Boundary terms in a cluster bound for the Hubbard model on the dimerized chain at n = 1

Spin-½ electrons move on an infinite one-dimensional lattice with sites A and B in each cell. Each cell's bonds, with the far end's cell offset in brackets, are of two types:
  α (strong): A–B, with t = 1
  β (weak): B–A(1), with t = 0.3
Each site has two bonds.

  H = −Σ_bonds t T_ij + Σ_sites (U/2) q_i²,

with T_ij = Σ_σ (c†_iσ c_jσ + h.c.) and q_i = n_i − 1. Here U = 6. There is n = 1 electron per site, and e is the ground-state energy per site.

Take the cluster A0 B0 A1 B1 A2 B2, with sites numbered 1 to 6 in that order. Sites are named by position, so B1 is site B of cell 1. Which equalities between the means of equivalent operators raise its lower bound on e most, starting from equal weights?

Bounds are rounded outwards (lower ones down, upper ones up). Gaps and percentages come from the printed numbers.

Averaging a ground state over the lattice's symmetries keeps its energy and gives equivalent terms equal means. All sites are equivalent. So if a cluster operator h has the same total coefficient, for each type of term, as one cell of H, then 2e = ⟨h⟩, which is at least the lowest level λ of h over all sectors of particle number and Sᶻ. Particle–hole symmetry makes a chemical potential unnecessary. A cluster's means refer to the lowest state of h, or to a mixture if there are several. The cluster has the bonds α 12 34 56, β 23 45. Equal weights give
  h = −(1/3)(T_12 + T_34 + T_56) − 0.15(T_23 + T_45) + (q_1² + q_2² + q_3² + q_4² + q_5² + q_6²),
and e ≥ −0.314880. The largest sector has 400 states.

Upper bounds come from trial states. Uncorrelated sites, filled at random so as to minimize just the on-site terms, have energy 0. A Hartree–Fock state (local spins up to 0.47, hardly any net spin) gives e ≤ −0.180833. A matrix-product state of bond dimension 16 gives e ≤ −0.310595. A gap is the distance from a lower bound to −0.310595, relative to the energy 0.310595 gained over the uncorrelated sites.

If operators F and G are equivalent in the lattice, a multiple of F − G may be added to h, and the best one forces ⟨F⟩ = ⟨G⟩. Below, operators are averaged over the permutations generated by (1 6)(2 5)(3 4). We write S_i for the spin at i, Y_ij = Σ_σ (c†_iσ c_jσ + h.c.)(n_i,−σ − n_j,−σ)² and S_ij = ½ c†_i σ c_j + h.c. (σ being the Pauli matrices). For the five types of operator whose means disagree most, among simple ones on up to three orbitals, imposing just the most violated relation gives
  Y_12 − Y_34, with mean 0.008: e ≥ −0.314876;
  S_3·S_4 − S_1·S_2, with mean 0.006: e ≥ −0.314705;
  q_3² T_56 − q_1² T_34, with mean 0.006: e ≥ −0.314652;
  q_3² − q_1², with mean 0.005: e ≥ −0.314811;
  q_1² S_3·S_4 − q_3² S_5·S_6, with mean 0.004: e ≥ −0.314804.
Each step below makes such trials and keeps the best, reoptimizing all coefficients. An arrow is a translation, and ~ another symmetry.
step | F | G | their sites | ⟨F⟩, ⟨G⟩ before | both after | lower bound | its rise as a share of the starting gap
1 | q_3² T_56 | q_1² T_34 | A1 A2 B2 → A0 A1 B1 | 0.099, 0.093 | 0.094 | −0.314652 | 5.3%
2 | Y_12 | Y_34 | A0 B0 → A1 B1 | 1.120, 1.062 | 1.097 | −0.312868 | 42%
3 | q_3² | q_1² | A1 → A0 | 0.088, 0.084 | 0.087 | −0.310878 | 46%
4 | S_3·S_24 | S_2·S_13 | A1 B0 B1 ~ B0 A0 A1 | −0.030, −0.040 | −0.034 | −0.310811 | 1.6%

At step 3 the largest mismatch, 0.005 between S_3·S_4 and S_1·S_2, would have gained 0.000477, against 0.001990 for the one kept. Steps 1, 2 and 4 bring in operators that h did not contain. Rounded to three decimals, the final certificate adds to h
  0.002(q_3² T_56 − q_1² T_34) + 0.327(Y_12 − Y_34) + 1.957(q_3² − q_1²) + 0.029(S_3·S_24 − S_2·S_13).
With 0, 1, 2, … electrons the lowest levels are about 6.00, 3.67, 1.60, 0.50, −0.581, −0.602, −0.622, −0.602, −0.581, 0.50, 1.60, 3.67, 6.00. The proved minimum gives e ≥ −0.621621/2 ≥ −0.310811.

Optimizing the weights of H's terms imposes 3 relations and gives −0.310853. Whole families, with P_ij = c†_i↑ c†_i↓ c_j↓ c_j↑ + h.c., X_ij = Σ_σ (c†_iσ c_jσ + h.c.)(n_i,−σ − ½) and R_kij = c†_k↑ c†_k↓ (c_i↓ c_j↑ + c_j↓ c_i↑) + h.c., add to that:
family | more relations | lower bound | share of that gap closed
+ R_kij | 2 | −0.310750 | 40%
+ q_k² S_i·S_j | 6 | −0.310750 | 40%
+ S_k·S_ij | 2 | −0.310753 | 39%
+ X_ij | 2 | −0.310754 | 38%
+ q_k² T_ij | 4 | −0.310755 | 38%
+ q_k T_ij | 2 | −0.310756 | 38%
+ Y_ij | 1 | −0.310765 | 34%
+ P_ij | 2 | −0.310781 | 28%
+ q_i² q_j² | 2 | −0.310789 | 25%
+ q_i q_j | 2 | −0.310792 | 24%
+ S_i·S_j | 2 | −0.310825 | 11%
+ the families on up to two orbitals together | 11 | −0.310743 | 43%
+ the families on up to three orbitals together | 27 | −0.310740 | 44%
The first eight families' largest mismatches at the optimized weights are R_213 0.029 against R_324 0.028; q_1² S_2·S_4 −0.00005 against q_3² S_4·S_6 −0.0003; S_1·S_24 0.051 against S_3·S_46 0.042; X_24 0.029 against X_31 0.023; q_3² T_14 −0.017 against q_2² T_14 −0.020; q_3 T_24 −0.028 against q_2 T_13 −0.029; Y_12 1.105 against Y_34 1.104; P_13 −0.0002 against P_24 −0.0005.
The last row took 0.2 s from a warm start, and the four chosen relations reach 98% of its gain over their starting point.

Result: −0.310740 ≤ e ≤ −0.310595, a gap of 0.047%. The lower bound comes from adding the families on up to three orbitals together, by a separate certificate that is not shown. The best mean-field energy found, −0.180833, is too high by 0.129762 to 0.129907.